Conditions for an energy difference from 2-RDM bounds: the valence electrons of NCl at 1.80 Å

NCl, with its nuclei 1.80 Å apart along z. We keep 12 electrons in 8 localized ROHF/cc-pVDZ orbitals of the triplet, and freeze the other 12. Filled in the mean field: 1 = s(Cl), 2 = s(N), 3 = σ(N–Cl), 4 = px(Cl), 5 = py(Cl). Half filled: 6 = px(N), 7 = py(N). Empty: 8 = σ*(N–Cl).

H = Σ h_pq E_pq + ½ Σ (pq|rs)(E_pq E_rs − δ_qr E_ps), where E_pq = a_p†a_q + b_p†b_q, and a and b annihilate up and down electrons. Our bounds are for this finite model, defined by these rounded integrals, with h_pq = h_qp, (pq|rs) = (qp|rs) = (rs|pq) and all others zero. Repulsion integrals under 15 were replaced by their mean field. All energies are in millihartree.
h11 = −5232, h22 = −5213, h33 = −5591, h44 = −4745, h55 = −4745, h66 = −4937, h77 = −4937, h88 = −4975, h12 = −14, h13 = −310, h18 = 308, h23 = −303, h28 = −281, h38 = −124, h46 = −103, h57 = −103
(11|11) = 611, (11|22) = 230, (11|33) = 408, (11|44) = 516, (11|55) = 516, (11|66) = 260, (11|77) = 260, (11|88) = 394, (22|22) = 724, (22|33) = 453, (22|44) = 261, (22|55) = 261, (22|66) = 660, (22|77) = 660, (22|88) = 514, (33|33) = 607, (33|44) = 423, (33|55) = 423, (33|66) = 478, (33|77) = 478, (33|88) = 544, (44|44) = 514, (44|55) = 459, (44|66) = 293, (44|77) = 285, (44|88) = 390, (55|55) = 514, (55|66) = 285, (55|77) = 293, (55|88) = 390, (66|66) = 688, (66|77) = 619, (66|88) = 517, (77|77) = 688, (77|88) = 517, (88|88) = 549
(13|13) = 36, (14|14) = 104, (15|15) = 104, (18|18) = 49, (23|23) = 37, (26|26) = 128, (27|27) = 128, (28|28) = 69, (34|34) = 26, (35|35) = 26, (36|36) = 21, (37|37) = 21, (38|38) = 157, (45|45) = 28, (46|46) = 26, (48|48) = 18, (57|57) = 26, (58|58) = 18, (67|67) = 34, (68|68) = 27, (78|78) = 27
(11|13) = −17, (11|18) = 33, (11|28) = 42, (11|38) = −119, (11|46) = −59, (11|57) = −59, (22|18) = −47, (22|28) = −50, (22|38) = 177, (22|46) = 74, (22|57) = 74, (33|13) = 53, (33|18) = −63, (33|23) = 53, (33|28) = 62, (33|38) = 28, (33|46) = 20, (33|57) = 20, (44|13) = 20, (44|18) = −15, (44|28) = 41, (44|38) = −88, (44|46) = −45, (44|57) = −36, (55|13) = 20, (55|18) = −15, (55|28) = 41, (55|38) = −88, (55|46) = −36, (55|57) = −45, (66|13) = 17, (66|18) = −48, (66|23) = 26, (66|38) = 162, (66|46) = 76, (66|57) = 65, (77|13) = 17, (77|18) = −48, (77|23) = 26, (77|38) = 162, (77|46) = 65, (77|57) = 76, (88|13) = 24, (88|18) = −42, (88|23) = 33, (88|28) = 37, (88|38) = 73, (88|46) = 26, (88|57) = 26
(13|18) = −40, (14|16) = −25, (14|34) = 21, (14|48) = −17, (15|17) = −25, (15|35) = 21, (15|58) = −17, (23|28) = 47, (23|38) = 19, (24|26) = 20, (25|27) = 20, (26|34) = 15, (26|36) = 22, (26|68) = 20, (27|35) = 15, (27|37) = 22, (27|78) = 20, (34|48) = −18, (35|58) = −18, (36|68) = 22, (37|78) = 22, (38|46) = 49, (38|57) = 49, (46|57) = 22

Let Δ be the energy of the lowest singlet with 12 electrons less that of the lowest triplet with 12, which is a spin gap within these orbitals. The difference of two lower bounds only estimates Δ. A rigorous window takes each lower bound against the other state's upper bound, so its width is the sum of the two gaps. Which conditions narrow it? The variational 2-RDM (two-electron reduced density matrix) lower bound, or bootstrap, is a semidefinite program. Its unknowns are the one- and two-body moments (expectation values), and it minimizes ⟨H⟩ under conditions that the true state meets. The moments that it finds, the minimizer, need not be those of any state. They can be taken real, and averaged over spin rotations and the changes of orbitals' signs that leave H unchanged. For an open shell, averaging over rotations makes the program smaller but the bound weaker. We start with the sum rules ⟨N⟩ = 12, ⟨E_pq N⟩ = 12⟨E_pq⟩ and ⟨S²⟩ = 2 for the triplet, or ⟨N⟩ = 12, ⟨E_pq N⟩ = 12⟨E_pq⟩ and ⟨S²⟩ = 0 for the singlet, and with ⟨O†O⟩ ≥ 0 for every O that removes two electrons (the P condition), adds two (Q) or moves one (G). At each step we try further conditions, going on to larger ones, up to a limit, if none gains much. We shortlist them by their results, and from that list keep for both states the cheapest that narrows the window at least two thirds as much as the best. Where a cost differs between the states we give the larger.

For orbital 1, say, α1 = a1†a1, β1 = b1†b1, α1′ = 1 − α1, n1 = E11, m1 = 2 − n1, S1 is its spin, and z1, s1 and d1 project on zero, single and double occupation. Numbers are computed in floating point unless they are called proved. Proved bounds are rounded outwards. Unproved energies and gains can be off by 1 in their last digit, as we round them so that they add up. Working uses the printed numbers, an expectation value given without working uses the unrounded moments, and a 0 may be a small number rounded.

The upper bounds come from trial states. Their main configurations are given as the number of electrons in each orbital, with their weights rounded down.
With 12 electrons, the lowest triplet eigenvector is at −34782.561, with 22222110 94.2%, 22022112 1.7%, 22122111 0.89%, 22112211 0.57%, 22121121 0.57%, 22212210 0.50%.
With 12 electrons, the lowest singlet eigenvector is at −34715.375, with 22222200 45.5%, 22222020 45.5%, 22221210 2.1%, 22212120 2.1%, 22121211 1.0%, 22112121 1.0%.
They put Δ at 67.186.

Step 1. P, Q and G leave gaps of 6.626 and 3.212. So the difference of the two lower bounds has an error of +3.414, and the window on Δ has width 9.838.

We look at the triplet. We show a few of the moments, rounded, in units of 10⁻⁴. We mostly pick ones that differ a lot from the trial state's, or that a test below depends on.
moment | meaning | trial state | minimizer
d8 | σ*(N–Cl) doubly occupied | 233 | 375
n8 | electrons in σ*(N–Cl) | 696 | 877
z2 | s(N) empty | 21 | 48
m2n8 | holes in s(N) times electrons in σ*(N–Cl) | 128 | 222
m3n8 | holes in σ(N–Cl) times electrons in σ*(N–Cl) | 967 | 1204
S2·S6 | spin correlation of s(N) and px(N) | −2 | 12
E83 | an electron from σ(N–Cl) to σ*(N–Cl) | −201 | −147
Against the trial state, the minimizer changes the terms of H that move no electrons by +7.91. Among the others, it saves most on moving an electron from σ(N–Cl) to σ*(N–Cl) (−5.18), then a pair from σ(N–Cl) to σ*(N–Cl) (−3.02), then a pair from s(N) to σ*(N–Cl) (−2.33).

To find the numbered tests, we scan thousands of simple inequalities at the minimizer, and pick a few that it breaks, favouring short ones with a large estimated gain. For contrast, we sometimes add one that it meets.

(1) Let T = S2 + S3 + S8, the spin of s(N), σ(N–Cl) and σ*(N–Cl), and X = s3 − s2 − s8. If just 3 is singly occupied, X = 1 and a spin is left over, so T² ≥ ¾. Otherwise X ≤ 0. So T² ≥ ¾X.
⟨T² − ¾X⟩ = ⟨(3/2) s2 + (3/2) s8 + 2 S2·S3 + 2 S2·S8 + 2 S3·S8⟩ = (3/2)(19) + (3/2)(127) + 2(−19) + 2(−6) + 2(−57) = 55, so it holds. The trial state gives 232.

(2) X = α8 + β8 − α2′ − α3′ − β3′ takes integer values, so X(X − 1) ≥ 0.
⟨½X(X − 1)⟩ = ⟨α2′ + α3′ + β3′ + α2′α3′ + α2′β3′ − α2′α8 − α2′β8 + α3′β3′ − α3′α8 − β3′α8 − α3′β8 − β3′β8 + α8β8⟩ = 57 + 320 + 320 + 3 + 16 − 57 − 54 + 199 − 320 − 282 − 282 − 320 + 375 = −25, which is impossible. The trial state gives 9.2. Mixing in 25/34.2 ≈ 73% of the trial state would repair it, so alone it can close at most that much of the gap.

(3) W = S2·S3 − S2·S6 vanishes unless s(N) has an unpaired electron. If only orbital 3 has one too, W ≥ −¾, and if only 6 has, W ≥ −¼. If both have, W is 0 in the quartet and ±½√3 in the doublets. So, rounding down, W ≥ −⅞ s2.
⟨⅞ s2 + S2·S3 − S2·S6⟩ = ⅞(19) + (−19) − 12 ≈ −14.4, which is impossible. The trial state gives 17.8. So alone it can close at most 14.4/32.2 ≈ 45% of the gap.

We look at the singlet.
moment | meaning | trial state | minimizer
d8 | σ*(N–Cl) doubly occupied | 208 | 227
s6 | px(N) singly occupied | 335 | 1333
S3·S8 | spin correlation of σ(N–Cl) and σ*(N–Cl) | −164 | −188
S6·S7 | spin correlation of px(N) and py(N) | 0 | −725
E83 | an electron from σ(N–Cl) to σ*(N–Cl) | −761 | −793
Against the trial state, the minimizer changes the terms of H that move no electrons by +4.15. Among the others, it saves most on moving an electron from σ(N–Cl) to σ*(N–Cl) (−2.66), then a pair from s(N) to σ*(N–Cl) (−1.28), then two electrons from σ(N–Cl) and px(Cl) to px(N) and σ*(N–Cl) (−1.25).

(4) X = α2′ + α3′ + β8 − β2′ − α8 takes integer values, so X(X − 1) ≥ 0.
⟨½X(X − 1)⟩ = ⟨β2′ + α8 − α2′β2′ + α2′α3′ − β2′α3′ − α2′α8 + β2′α8 + α2′β8 − β2′β8 − α3′α8 + α3′β8 − α8β8⟩ = 59 + 357 − 37 + 12 − 15 − 59 + 43 + 43 − 59 − 295 + 170 − 227 = −8, which is impossible. The trial state gives 4.4.

Erdahl's T1 condition is ⟨O†O + OO†⟩ ≥ 0 for any sum O of products of three annihilators. The three-body terms cancel. T2 is like T1, but for products of a creator followed by two annihilators. Braces limit O to some orbitals. Three sets in braces give the orbitals for each of O's three factors. Doublet or quartet limits O to that spin. We can ask that a few orbitals have a positive reduced density matrix, with only the electron numbers and spins that the other orbitals can complete. Its higher moments are new unknowns, shared with any other condition on those orbitals.
A condition's cost is its number of Lagrange multipliers: one for an equation or inequality, and r(r + 1)/2 for each spin block with r rows, which makes 6304 for P, Q and G. Its gain is the rise in the bound when we add it and solve again.
To search for good orbitals for a type of condition, we estimate the gains of many choices for one state, solve with up to three of the most promising, and list the best for that state. Other candidates may just take the orbitals of a numbered test. In all we solve with 14 conditions, and list 10.
condition | cost | triplet's gain | singlet's gain | error | width
(2) alone | 1 | 0.141 | 0.000 | +3.273 | 9.697
(3) alone | 1 | 0.031 | 0.000 | +3.383 | 9.807
density matrix of {2,3,6} | 91 | 0.226 | 0.027 | +3.215 | 9.585
density matrix of {2,3,8} | 91 | 0.435 | 0.153 | +3.132 | 9.250
(4) for every choice of orbitals | 168 | 0.000 | 0.062 | +3.476 | 9.776
T1 on {6,7}{2,3,8}{2,3,8} | 192 | 1.134 | 0.000 | +2.280 | 8.704
T1 on {3,6,7,8} | 220 | 0.746 | 0.000 | +2.668 | 9.092
quartet T2 on {2,3,7,8} | 300 | 0.438 | 0.147 | +3.123 | 9.253
quartet T2 on {1,2,3,8} | 300 | 0.226 | 0.247 | +3.435 | 9.365
density matrices of {2,3,8}, {3,6,8}, {3,7,8} and {6,7,8} | 364 | 3.312 | 0.169 | +0.271 | 6.357
We keep the density matrices of {2,3,8}, {3,6,8}, {3,7,8} and {6,7,8}, and the gaps become 3.314 and 3.043.

Step 2. The triplet has the larger gap.
moment | meaning | trial state | minimizer
d8 | σ*(N–Cl) doubly occupied | 233 | 286
m2 | holes in s(N) | 72 | 109
n8 | electrons in σ*(N–Cl) | 696 | 780
E83 | an electron from σ(N–Cl) to σ*(N–Cl) | −201 | −188
E82² | a pair from s(N) to σ*(N–Cl) | −892 | −1101

The negative eigenvalues of the whole T1 matrix, over spin orbitals, add up to −34 in those units, with most weight on products of the orbitals 388 (37%), 368 (16%), 378 (16%) and 288 (11%). Those of T2 add up to −1054, led by 2†26 (4%), 2†27 (4%), 3†38 (3%) and 3†28 (3%).

T2′ extends T2 by letting each of its two squares add its own single annihilators, on any of the same orbitals, to O.
We solve with 14 conditions, and list 9.
condition | cost | triplet's gain | singlet's gain | error | width
density matrices of {1,2,3}, {2,6,8}, {2,7,8} and {4,6,8} | 364 | 0.305 | 0.165 | +0.131 | 5.887
T2′ on {2,7,8} | 606 | 0.006 | 0.000 | +0.265 | 6.351
T2 on {2,3,8}†{6,7}{2,3,8} | 837 | 0.266 | 0.095 | +0.100 | 5.996
T1 on {1,2,3,4,5} | 875 | 0.000 | 0.000 | +0.271 | 6.357
T1 on {2,3,6,7,8} | 875 | 0.000 | 0.011 | +0.282 | 6.346
density matrices of {2,3,6,8} and {2,3,7,8} | 1014 | 1.361 | 0.279 | −0.811 | 4.717
doublet T1 on {2,3,8}{2,7,8}{1,2,3,5,8} | 1035 | 0.001 | 0.000 | +0.270 | 6.356
quartet T2 on {1,2,3,5}†{1,3,5,7,8}{2,3,5,7,8} | 1830 | 0.004 | 0.036 | +0.303 | 6.317
T1 on {1,2,3,4,5,8} | 2695 | 0.006 | 0.006 | +0.271 | 6.345
We keep the density matrices of {2,3,6,8} and {2,3,7,8}, and the gaps become 1.953 and 2.764. The window is narrower, but the two errors cancel less well than before.

Step 3. The singlet has the larger gap. The unit is now 10⁻⁵.
moment | meaning | trial state | minimizer
d8 | σ*(N–Cl) doubly occupied | 2077 | 2166
s6 | px(N) singly occupied | 3354 | 13148
S3·S8 | spin correlation of σ(N–Cl) and σ*(N–Cl) | −1643 | −1890
S6·S7 | spin correlation of px(N) and py(N) | 0 | −7129
E83 | an electron from σ(N–Cl) to σ*(N–Cl) | −7608 | −7756

(5) This tests the amplitude for moving an electron from s(N) to σ(N–Cl) with the T2 operators u = b8†a3a8, v = b8†a2a8 and w = b8†a1a8, writing (u,v) for ⟨u†v + vu†⟩.
(u,u) = ⟨α3α8β8′ + α3′α8′β8⟩ = ⟨α8 − α3′α8 + α3′β8 − α8β8⟩ = 3582 − 2905 + 1645 − 2166 = 156
(v,v) = ⟨α2α8β8′ + α2′α8′β8⟩ = ⟨α8 − α2′α8 + α2′β8 − α8β8⟩ = 3582 − 537 + 384 − 2166 = 1263
(w,w) = ⟨α1α8β8′ + α1′α8′β8⟩ = ⟨α8 − α1′α8 + α1′β8 − α8β8⟩ = 3582 − 139 + 95 − 2166 = 1372
(u,v) = ⟨a3†a2α8 − a3†a2β8⟩ = 855 − 425 = 430
(u,w) = ⟨a3†a1α8 − a3†a1β8⟩ = 525 − 300 = 225
(v,w) = ⟨a2†a1α8 − a2†a1β8⟩ = −155 − (−82) = −73
For O = 6u − 2v − w, (O,O) = 36(156) + 4(1263) + 1372 − 24(430) − 12(225) + 4(−73) = −1272, which is impossible. The trial state gives 541.

We solve with 17 conditions, and list 10.
condition | cost | triplet's gain | singlet's gain | error | width
T2 on {8}†{8}{1,2,3} | 27 | 0.000 | 0.039 | −0.772 | 4.678
T1 on {1,2,3,4} | 220 | 0.000 | 0.000 | −0.811 | 4.717
density matrix of {1,2,3,8} | 507 | 0.102 | 0.085 | −0.828 | 4.530
T2 on {4,5,6,7}†{3}{4,5,6,7} | 664 | 0.001 | 0.059 | −0.753 | 4.657
quartet T2 on {2,3,6,7,8} | 1275 | 0.008 | 0.003 | −0.816 | 4.706
quartet T2 on {1,2,3,4,8} | 1275 | 0.011 | 0.079 | −0.743 | 4.627
T2′ on {3,5,7,8} | 2928 | 0.087 | 0.340 | −0.558 | 4.290
quartet T2 on {3,4,5,6,7,8} | 4095 | 0.000 | 0.566 | −0.245 | 4.151
quartet T2 on {1,4,5,6,7}†{2,4,5,6,7,8}{3,4,5,6,7,8} | 5565 | 0.000 | 0.513 | −0.298 | 4.204
T1 on {1,2,3,5,6,7,8} | 6958 | 0.027 | 0.076 | −0.762 | 4.614
We keep T2′ on {3,5,7,8}, and the gaps become 1.866 and 2.424.

Step 4. The singlet has the larger gap.
moment | meaning | trial state | minimizer
d8 | σ*(N–Cl) doubly occupied | 2077 | 2175
s7 | py(N) singly occupied | 3354 | 11360
S3·S8 | spin correlation of σ(N–Cl) and σ*(N–Cl) | −1643 | −1849
S6·S7 | spin correlation of px(N) and py(N) | 0 | −5747
E83 | an electron from σ(N–Cl) to σ*(N–Cl) | −7608 | −7746

(6) This tests the spins and occupations of s(N), σ(N–Cl) and σ*(N–Cl) with the T2 operators u = b1†a1a3, v = b2†a2a3 and w = b8†a3a8.
(u,u) = ⟨α1β1′α3 + α1′β1α3′⟩ = ⟨β1′ − α1′β1′ + α1′α3′ − β1′α3′⟩ = 140 − 54 + 0 − 38 = 48
(v,v) = ⟨α2β2′α3 + α2′β2α3′⟩ = ⟨β2′ − α2′β2′ + α2′α3′ − β2′α3′⟩ = 564 − 344 + 1 − 60 = 161
(w,w) = ⟨α3α8β8′ + α3′α8′β8⟩ = ⟨α8 − α3′α8 + α3′β8 − α8β8⟩ = 3568 − 2866 + 1634 − 2175 = 161
(u,v) = ⟨−a1†b2†b1a2⟩ = 0
(u,w) = ⟨a1†b8†b1a8⟩ = 45
(v,w) = ⟨a2†b8†b2a8⟩ = 156
For O = u + v − w, (O,O) = 48 + 161 + 161 + 2(0) − 2(45) − 2(156) = −32, which is impossible. The trial state gives 5.7.

(7) X = α1′ + α2′ + α3′ + β8 − α8 takes integer values, so X(X − 1) ≥ 0.
⟨½X(X − 1)⟩ = ⟨α8 + α1′α2′ + α1′α3′ − α1′α8 + α1′β8 + α2′α3′ − α2′α8 + α2′β8 − α3′α8 + α3′β8 − α8β8⟩ = 3568 + 10 + 0 − 139 + 94 + 1 − 563 + 407 − 2866 + 1634 − 2175 = −29, which is impossible. The trial state gives 4.5.

We solve with 10 conditions, and list 8.
condition | cost | triplet's gain | singlet's gain | error | width
(7) alone | 1 | 0.000 | 0.025 | −0.533 | 4.265
(6) with any coefficients | 6 | 0.000 | 0.036 | −0.522 | 4.254
density matrices of {1,2,8}, {2,4,6}, {3,4,6} and {4,6,8} | 364 | 0.083 | 0.154 | −0.487 | 4.053
density matrix of {1,2,3,8} | 507 | 0.102 | 0.082 | −0.578 | 4.106
quartet T2 on {1,2,3,4,6,8} | 4095 | 0.019 | 0.203 | −0.374 | 4.068
doublet T1 on {1,2,3,4,6,7,8} | 6328 | 0.039 | 0.087 | −0.510 | 4.164
T2 on {3,4,5,6,7}†{4,5,6}{4,5,6,7,8} | 6600 | 0.042 | 0.343 | −0.257 | 3.905
T1 on {1,2,3,4,6,7,8} | 6958 | 0.039 | 0.087 | −0.510 | 4.164
We keep T2 on {3,4,5,6,7}†{4,5,6}{4,5,6,7,8}, and the gaps become 1.824 and 2.081.

In one more step we find no promising test that differs much from the earlier ones. We solve with 7 conditions, but the one that we would keep narrows the window by only 5%. We stop without it.

For comparison, P, Q and G would leave 4.662 and 2.938 with all of T1 at a cost of 15792, or 0.316 and 0.168 with all of T2′ at a cost of 164856.

For the member of the multiplet with Sz = S, which S₊ annihilates, instead of the average over rotations, P, Q and G alone would cost 18200 and leave an energy gap of 0.935 for the triplet.

For the conditions that we kept, the Lagrange multipliers write H as a constant plus terms with nonnegative expectation values (a sum-of-squares certificate, too long to print). Rounding them and the trial states, checking in exact arithmetic and rounding the result outwards proves −34784.385 ≤ E(triplet) ≤ −34782.560 and −34717.457 ≤ E(singlet) ≤ −34715.375.
So 65.103 ≤ Δ ≤ 69.010.